A lower bound from overlapping impurity models for an acyclic C₁₄H₁₆ dication in the Hubbard model

The neutral parent is C₁₄H₁₆, with the SMILES C=CC=CC(C=C)=CC=C(C=C)C=C. Its 14 carbons, numbered in that order, have one π orbital each, and the 13 bonds are 1–2–…–7, 8–9–10–11–12, 13–14, 5–8 and 10–13. The Hamiltonian is H = −t Σ hᵢⱼ + U Σ nᵢ↑nᵢ↓, where hᵢⱼ = Σσ (c†ᵢσ cⱼσ + h.c.) hops along a bond. Here t = 1 and U = 1.5, so energies are in units of t.

We bound E₀, the lowest energy of this finite lattice model with 12 π electrons, by writing H as small impurity models plus free electrons.

Bounds are rounded outwards (lower ones down, upper ones up, after a tiny safety margin that can shift even round values). Gaps and their percentages come from the printed numbers.

The Hückel levels are ±2.130, ±1.899, ±1.503, ±1 (twice), ±0.740 and ±0.222, so 12 free electrons close a shell below a gap of 0.518. The best determinant found gives −12.653 and a matrix-product state of bond dimension 320 gives E₀ ≤ −13.223. The difference, 0.570, serves as the correlation energy.

Let P be the spin-summed density matrix of free electrons at a temperature τ. For τ = 0.3, the best of seven tried for single atoms, the chemical potential is −0.40 and the occupations, each rounded from its full value, are 1.99 (×2), 1.95, 1.76 (×2), 1.52, 0.72, 0.22, 0.04, 0.02 (×2) and under 0.01 (×3). In P, atom i is tied to just one other orbital, its bath fᵢ ∝ Σ Pᵢⱼcⱼ over j ≠ i. Since 1.5n↑n↓ = 0.75(n − 1)² + 0.75(n − 1), we take from H, for each atom, the two-orbital piece 0.75(nᵢ − 1)² − vΣσ(c†ᵢσfᵢσ + h.c.) + a(nᵢ − 1) + b(Σσ f†ᵢσfᵢσ − 1), with fᵢ normalized. What remains has no interaction, and the lowest energies of all the parts add up to a lower bound, although the fᵢ overlap. A piece's lowest energy is taken over all electron numbers. Below, fᵢ is row i of 100P, rounded and without its smallest entries, for the first of the equivalent atoms; v, a and b are tuned; and the slack is the piece's mean in the symmetry-averaged trial state less its bound.

atoms | fᵢ ∝ | v | a | b | energy ≥ | slack
1 | 72c₂ + 16c₃ − 16c₄ − 8c₅ + 5c₇ + 4c₉ + 3c₆ + 3c₈ | 0.25 | 0.64 | 0.15 | −0.3031 | 0.049
2 | 72c₁ + 56c₃ − 10c₅ + 8c₄ − 4c₈ − 3c₆ + 3c₇ + 3c₉ | 0.53 | 0.64 | 0.44 | −0.7621 | 0.043
3 | 62c₄ + 56c₂ + 16c₁ + 10c₅ − 10c₆ − 10c₈ − 8c₇ − 6c₉ | 0.32 | 0.52 | 0.22 | −0.3872 | 0.052
4 | 62c₃ + 52c₅ − 16c₁ − 13c₇ − 11c₉ + 8c₂ + 8c₈ + 5c₆ − 4c₁₀ + 3c₁₂ + 3c₁₄ | 0.42 | 0.56 | 0.32 | −0.5582 | 0.052
5 | 52c₄ + 51c₈ + 49c₆ + 12c₇ − 10c₂ + 10c₃ + 9c₉ − 8c₁ − 8c₁₀ − 3c₁₁ + 3c₁₂ − 3c₁₃ + 3c₁₄ | 0.36 | 0.5 | 0.25 | −0.4512 | 0.052
6 | 75c₇ + 49c₅ − 10c₃ − 10c₉ + 5c₄ + 5c₈ + 3c₁ − 3c₂ − 3c₁₀ | 0.58 | 0.68 | 0.48 | −0.8529 | 0.036
7 | 75c₆ − 13c₄ − 13c₈ + 12c₅ − 8c₃ − 8c₉ + 5c₁ + 3c₂ + 3c₁₀ | 0.28 | 0.6 | 0.18 | −0.3401 | 0.038
8 | 64c₉ + 51c₅ − 13c₇ − 10c₃ + 10c₁₀ − 10c₁₁ − 10c₁₃ + 8c₄ − 8c₁₂ − 8c₁₄ + 5c₆ − 4c₂ + 3c₁ | 0.43 | 0.59 | 0.27 | −0.5869 | 0.034
9 | 64c₈ + 52c₁₀ − 13c₁₂ − 13c₁₄ − 11c₄ − 10c₆ + 9c₅ − 8c₇ − 6c₃ + 5c₁₁ + 5c₁₃ + 4c₁ + 3c₂ | 0.4 | 0.6 | 0.29 | −0.5308 | 0.038
10 | 52c₉ + 49c₁₁ + 49c₁₃ + 13c₁₂ + 13c₁₄ + 10c₈ − 8c₅ − 4c₄ − 3c₆ + 3c₇ | 0.39 | 0.52 | 0.21 | −0.5128 | 0.051
11, 13 | 75c₁₂ + 49c₁₀ − 13c₁₄ − 10c₈ + 5c₉ − 3c₅ + 3c₁₃ | 0.67 | 0.68 | 0.49 | −1.0240 | 0.029
12, 14 | 75c₁₁ − 13c₉ + 13c₁₀ − 13c₁₃ − 10c₁₄ − 8c₈ + 3c₄ + 3c₅ | 0.28 | 0.57 | 0.18 | −0.3329 | 0.030

The 14 pieces add up to at least −7.9991. H's one-body matrix less theirs has eigenvalues e = −2.104, −1.841, −1.552, −1.065, −1.006, −0.921, −0.920, −0.917, −0.897, −0.832, −0.738, −0.255, 0.098 and 0.450, and the remainder is Σ e(n − 1) over those orbitals, plus (U/2)(12 − 14) = −1.5. With 12 electrons Σ e(n − 1) is at least −4.479, so E₀ ≥ −1.5 − 4.479 − 7.9991 = −13.9781. The 14 pieces' slacks add up to 0.563, which is 75% of the 0.7551 between this and the upper bound. The pieces take so much hopping that the gap at the Fermi level shrinks from 0.518 to almost nothing in the remainder.

With P unrounded, τ sets how far the baths reach. A piece can also be a bond with its baths (orthogonalized to it and each other), any one-body terms and tuned shares of U. Each bound is found and verified in about 0.3 s for atoms and 0.8 s for bonds, and gaps are shares of the correlation energy.

τ | neighbours' share of Σ Pᵢⱼ², i ≠ j | E₀ ≥ from 14 atoms | gap | E₀ ≥ from 13 bonds | gap
0.1 | 84% | −14.184 | 169% | −13.459 | 41%
0.2 | 89% | −14.002 | 137% | −13.503 | 49%
0.3 | 92% | −13.955 | 128% | −13.494 | 48%
0.5 | 96% | −13.974 | 132% | −13.484 | 46%
0.7 | 98% | −14.055 | 146% | −13.494 | 48%
1 | 99% | −14.168 | 166% | −13.519 | 52%
2 | 99.8% | −14.294 | 188% | −13.570 | 61%

At τ = 0.1, the 14 connected triples with their baths (up to six orbitals, 35 s) give E₀ ≥ −13.281, a gap of 10%. Without baths, the bounds and gaps are −16.545 (583%) for atoms, −14.990 (310%) for bonds, −13.955 (128%) for triples and −13.629 (71%) for connected sets of four. At best, −13.281 ≤ E₀ ≤ −13.223. At other U, the best of those temperatures give:

U | best determinant | E₀ ≤ | τ | E₀ ≥ from atoms | gap | τ | E₀ ≥ from bonds | gap
0.5 | −15.243 | −15.308 | 0.1 | −15.447 | 214% | 0.1 | −15.347 | 60%
1 | −13.947 | −14.204 | 0.2 | −14.634 | 167% | 0.1 | −14.320 | 45%
2 | −11.365 | −12.357 | 0.5 | −13.370 | 102% | 0.7 | −12.720 | 37%
4 | −7.720 | −9.837 | 1 | −11.804 | 93% | 1 | −10.520 | 32%
8 | −5.254 | −7.423 | 2 | −10.557 | 144% | 1 | −8.488 | 49%